Bounds on the charge dispersion of a superconducting island with Josephson energy −12 cos φ + 5 cos 2φ + 0.2 cos 4φ

A superconducting island has H = 4(n − g)² + V in units of its charging energy e²/2C, with V = −12 cos φ + 5 cos 2φ + 0.2 cos 4φ. The phase φ has period 2π, and n = −i d/dφ counts Cooper pairs, with no cut-off. The offset charge is g. V has local minima of −8.77 at φ ≈ ±0.899; a local maximum of −6.80 at φ = 0; a local maximum of 17.2 at φ = π. Bound the charge dispersion, Δ, which is the ground energy at g = ½ minus that at g = 0.

Bounds, including derived ones, are rounded outwards (lower ones down, upper ones up). The relative width of Δ's interval comes from the printed numbers.

Gauging g away makes ψ periodic at g = 0 and antiperiodic at g = ½. Let E₀ be the lowest periodic level, and E₊ and E₋ the lowest even and odd antiperiodic ones, so that Δ = min(E₊, E₋) − E₀. In z = cos φ, V = 1.6z⁴ + 8.4z² − 12z − 4.8. Each of these states has the sign of a known function G, so μₜ = ∫zᵗ Gψ dφ are moments of a positive measure (Handy and Bessis). Write (H − E)Gh = GR, with primes for d/dz. Then ∫GRψ = 0 for h = zᵗ is their recursion, and their Hankel minors are nonnegative.
For E₀, with G = 1 and μ₀ = 1:
  R = (4z² − 4)h″ + 4zh′ + (1.6z⁴ + 8.4z² − 12z − 4.8 − E)h
  1.6μₜ₊₄ + 8.4μₜ₊₂ − 12μₜ₊₁ + [0.8(5t² − 6) − E]μₜ − 4t(t − 1)μₜ₋₂ = 0
  μ₄ = 3 + 0.625E + 7.5μ₁ − 5.25μ₂
  μ₅ = 0.5μ₁ + 0.625Eμ₁ + 7.5μ₂ − 5.25μ₃
  μ₆ = (−344 − 105E − 1260μ₁ + 658μ₂ + 20Eμ₂ + 240μ₃)/32
  μ₂μ₄ − μ₃² = 3μ₂ + 0.625Eμ₂ + 7.5μ₁μ₂ − 5.25μ₂² − μ₃² ≥ 0
For E₊, with G = cos(φ/2) and μ₀ = 1:
  R = (4z² − 4)h″ + (8z − 4)h′ + (1.6z⁴ + 8.4z² − 12z − 3.8 − E)h
  1.6μₜ₊₄ + 8.4μₜ₊₂ − 12μₜ₊₁ + [0.2(20t² + 20t − 19) − E]μₜ − 4tμₜ₋₁ − 4t(t − 1)μₜ₋₂ = 0
  μ₄ = 2.375 + 0.625E + 7.5μ₁ − 5.25μ₂
  μ₅ = 2.5 − 2.625μ₁ + 0.625Eμ₁ + 7.5μ₂ − 5.25μ₃
  μ₆ = (−239 − 105E − 1100μ₁ + 478μ₂ + 20Eμ₂ + 240μ₃)/32
  μ₂μ₄ − μ₃² = 2.375μ₂ + 0.625Eμ₂ + 7.5μ₁μ₂ − 5.25μ₂² − μ₃² ≥ 0
For E₋, with G = sin(φ/2) and μ₀ = 1:
  R = (4z² − 4)h″ + (8z + 4)h′ + (1.6z⁴ + 8.4z² − 12z − 3.8 − E)h
  1.6μₜ₊₄ + 8.4μₜ₊₂ − 12μₜ₊₁ + [0.2(20t² + 20t − 19) − E]μₜ + 4tμₜ₋₁ − 4t(t − 1)μₜ₋₂ = 0
  μ₄ = 2.375 + 0.625E + 7.5μ₁ − 5.25μ₂
  μ₅ = −2.5 − 2.625μ₁ + 0.625Eμ₁ + 7.5μ₂ − 5.25μ₃
  μ₆ = (−239 − 105E − 1420μ₁ + 478μ₂ + 20Eμ₂ + 240μ₃)/32
  μ₂μ₄ − μ₃² = 2.375μ₂ + 0.625Eμ₂ + 7.5μ₁μ₂ − 5.25μ₂² − μ₃² ≥ 0

An h with R > 0 contradicts this, and so excludes E. For G = 1 and E = −5.9,
  h = z⁶ − 0.3z⁵ − 15z⁴ − 44z³ + 24.9z² + 220.8z + 181.74
  h′ = 6z⁵ − 1.5z⁴ − 60z³ − 132z² + 49.8z + 220.8
  h″ = 30z⁴ − 6z³ − 180z² − 264z + 49.8
  R = 1.6z¹⁰ − 0.48z⁹ − 15.6z⁸ − 84.92z⁷ + 62.54z⁶ + 133.35z⁵ − 68.556z⁴ − 52.48z³ + 22.806z² + 1.2z + 0.714
R is positive for −1 < z < 1, with minimum 0.016 at z ≈ 0.640. As h > 0 too, the local energy E + R/h exceeds E, and E₀ > −5.9 (Barta).
For G = 1 and E = −5.89,
  h = −z⁶ + 0.3z⁵ + 16z⁴ + 47.4z³ − 26.8z² − 238z − 195.35
  h′ = −6z⁵ + 1.5z⁴ + 64z³ + 142.2z² − 53.6z − 238
  h″ = −30z⁴ + 6z³ + 192z² + 284.4z − 53.6
  R = −1.6z¹⁰ + 0.48z⁹ + 17.2z⁸ + 90.36z⁷ − 57.17z⁶ − 144.313z⁵ + 54.96z⁴ + 56.466z³ − 10.952z² − 4.82z + 1.4685
R is positive for −1 < z < 1, with minimum 0.090 at z ≈ 0.916. Here h < 0, so the local energy E + R/h is below E, and E₀ < −5.89.
For G = cos(φ/2) and E = −5.884,
  h = z⁶ − 5.6z⁴ − 32z³ − 21.7z² + 149.7z + 204.4
  h′ = 6z⁵ − 22.4z³ − 96z² − 43.4z + 149.7
  h″ = 30z⁴ − 67.2z² − 192z − 43.4
  R = 1.6z¹⁰ − 0.56z⁸ − 63.2z⁷ + 88.324z⁶ + 13.92z⁵ − 50.9104z⁴ + 4.792z³ + 7.3372z² − 1.6252z + 0.7696
R is positive for −1 < z < 1, with minimum 0.19 at z ≈ 0.706. Also h > 0, so E₊ > −5.884.
For G = cos(φ/2) and E = −5.878,
  h = −z⁶ − z⁵ + 9z⁴ + 50z³ + 33.7z² − 233.1z − 317.3
  h′ = −6z⁵ − 5z⁴ + 36z³ + 150z² + 67.4z − 233.1
  h″ = −30z⁴ − 20z³ + 108z² + 300z + 67.4
  R = −1.6z¹⁰ − 1.6z⁹ + 6z⁸ + 83.6z⁷ − 28.558z⁶ − 159.038z⁵ + 54.102z⁴ + 77.46z³ − 21.2914z² − 11.1818z + 3.4506
R is positive for −1 < z < 1, with minimum 0.23 at z ≈ 0.351. Here h < 0, so the local energy E + R/h is below E, and E₊ < −5.878.
Together these prove 0.006 < E₊ − E₀ < 0.022. The table has the best bounds found as more moments are used, each with an exactly checked h. Diagonalization guides the search for E.

moments up to | E₀ | E₊ | E₋ | Δ | seconds
z⁴ | [−8.8, 17.3] | [−7.8, 18.3] | [−7.8, 18.3] | ≤ 27.1 | 0.06
z⁶ | [−7.4, −4.2] | [−6.9, −5.0] | [−1.9, 2.1] | ≤ 2.4 | 0.06
z⁸ | [−5.910, −5.881] | [−5.899, −5.861] | [−0.833, −0.73] | ≤ 0.049 | 0.07
z¹⁰ | [−5.8988, −5.8917] | [−5.8823, −5.8797] | [−0.7930, −0.7849] | [0.0094, 0.0191] | 0.09
z¹² | [−5.895350, −5.895266] | [−5.881227, −5.881175] | [−0.788379, −0.788357] | [0.014039, 0.014175] | 0.1
z¹⁶ | [−5.89530807, −5.89530802] | [−5.88119921, −5.88119918] | [−0.78836802, −0.78836800] | [0.01410881, 0.01410889] | 0.2

The last interval for Δ has a width of 5.7×10⁻⁶ times its midpoint. At g = ½ the ground state is even about φ = 0 in this gauge, and the first excitation energy lies in [5.09283116, 5.09283121].

The same method gives Δ as the capacitance is scaled, with V and the unit of energy kept.

factor | Δ
0.5 | [0.157512, 0.157533]
1 | [0.01410881, 0.01410889]
2 | [0.00057397, 0.00057435]
3 | [0.00005484498, 0.00005484556]